Levels of the one-dimensional well e^(−x²) − e^(−3x²), from integrals of the potential

On the whole line, H = −d²/dx² − g v(x), with v = e^(−x²) − e^(−3x²). Write its levels as −κ², with κ₁ > κ₂ > …. Bound κ₁ for g = 0.5, 1.5, 3.7, 6, 12 and 30, using only integrals of v and its derivatives. Relative errors are in brackets.

Bounds are rounded outwards (lower ones down, upper ones up). Percentages come from the printed numbers.

The Faddeev–Zakharov trace identities say that Σκ = I₁ + m₀, Σκ³ = I₃ − 3m₂, Σκ⁵ = I₅ + 5m₄ and Σκ⁷ = I₇ − 7m₆. The I are the Korteweg–de Vries integrals below, and mₙ = −∫₀^∞ kⁿ ln|t(k)| dk/π, where t is the transmission amplitude. Since |t| ≤ 1, the mₙ are moments of a positive measure, and dropping them gives bounds that alternate in direction.

Here v′ = 6x e^(−3x²) − 2x e^(−x²) and v″ = (4x² − 2)e^(−x²) + (6 − 36x²)e^(−3x²). Over the whole line, and enclosed in interval arithmetic,
∫v = √π − √3 √π/3 ≈ 0.74912714
∫v² = (−1 + √2/2 + √6/6)√π ≈ 0.20446154
∫v³ = (−35 − 63√5 + 35√3 + 45√7)√π/105 ≈ 0.064286136
∫v⁴ = (15 − 20√6 − 12√10 + 5√3 + 45√2)√π/30 ≈ 0.0214311866
∫v′² = (−3 + √2 + √6)√π/2 ≈ 0.76543712
∫vv′² = −2√π/3 − 0.56√5 √π + 2√3 √π/9 + 30√7 √π/49 ≈ 0.152223985
∫v″² = 3(−9 + 2√2 + 6√6)√π/4 ≈ 11.3331128

I₁ = (1/4)∫gv ≈ 0.18728179g
I₃ = (3/16)∫g²v² ≈ 0.038336539g²
I₅ = (5/32)∫(g³v³ − g²v′²/2) ≈ 0.010044709g³ − 0.059799775g²
I₇ = (35/256)∫(g⁴v⁴ − 2g³vv′² + g²v″²/5) ≈ 0.0029300450g⁴ − 0.041623746g³ + 0.30988980g²

For g ≤ 3.7 there is exactly one level: I₁ > 0 requires one, a wall at x = 0 removes at most one, and a validated node count finds none on either side of it. So κ₁ lies above I₁ and I₅^(1/5) (if I₅ > 0), and below I₃^(1/3) and I₇^(1/7). Cauchy–Schwarz does better: m₂² ≤ m₀m₄ raises the lower bound, and m₄² ≤ m₂m₆ lowers the upper one. Errors are measured from the middle of the node count's interval.
- g = 0.5: the four integrals are about 0.0936409, 0.00958413, −0.0136944 and 0.0724526. So κ₁ is above 0.093 (41%), and below 0.213 (34%) and 0.688 (334%). Cauchy–Schwarz leaves 0.096 (39%) to 0.195 (23%), and node counting gives 0.1584 < κ₁ < 0.1585.
- g = 1.5: the four integrals are about 0.280923, 0.0862572, −0.100649 and 0.571605. So κ₁ is above 0.280 (27%), and below 0.442 (15%) and 0.924 (140%). Cauchy–Schwarz leaves 0.299 (22%) to 0.408 (5.9%), and node counting gives 0.3854 < κ₁ < 0.3855.
- g = 3.7: the four integrals are about 0.692943, 0.524827, −0.309864 and 2.68316. So κ₁ is above 0.692 (5.3%), and below 0.807 (10%) and 1.152 (58%). Cauchy–Schwarz leaves 0.718 (1.7%) to 0.752 (3.0%), and node counting gives 0.7304 < κ₁ < 0.7305.

With any number of levels, κ₁³ ≤ I₃, κ₁⁷ ≤ I₇ and κ₁² ≥ I₅/I₃. If κ₁³ has to exceed I₃/2, then κ₁⁵ + (I₃ − κ₁³)^(5/3) ≥ I₅ is stronger.
- g = 6: the four integrals are about 1.12369, 1.38012, 0.0168652 and 5.96264. So κ₁ is below 1.114 (11%) and 1.291 (29%), and above 0.110 (89%). As I₁ exceeds the best upper bound, there are at least two levels. Node counting gives 0.9998 < κ₁ < 0.9999, and numerically κ ≈ 0.9999 and 0.4058, whose cubes make up 77% of I₃.
- g = 12: the four integrals are about 2.24738, 5.52046, 8.74609 and 33.4557. So κ₁ is below 1.77 (15%) and 1.66 (8.3%), and above 1.25 (18%). As I₁ exceeds the best upper bound, there are at least two levels. Node counting gives 1.532 < κ₁ < 1.533, and numerically κ ≈ 1.533 and 1.137, whose cubes make up 92% of I₃.
- g = 30: the four integrals are about 5.61845, 34.5029, 217.387 and 1528.40. So κ₁ is below 3.26 (23%) and 2.86 (8.2%), and above 2.51 (5.1%). As I₁ exceeds the best upper bound, there are at least two levels. Node counting gives 2.643 < κ₁ < 2.644, and numerically κ ≈ 2.643, 2.477 and 0.6401, whose cubes make up 98% of I₃.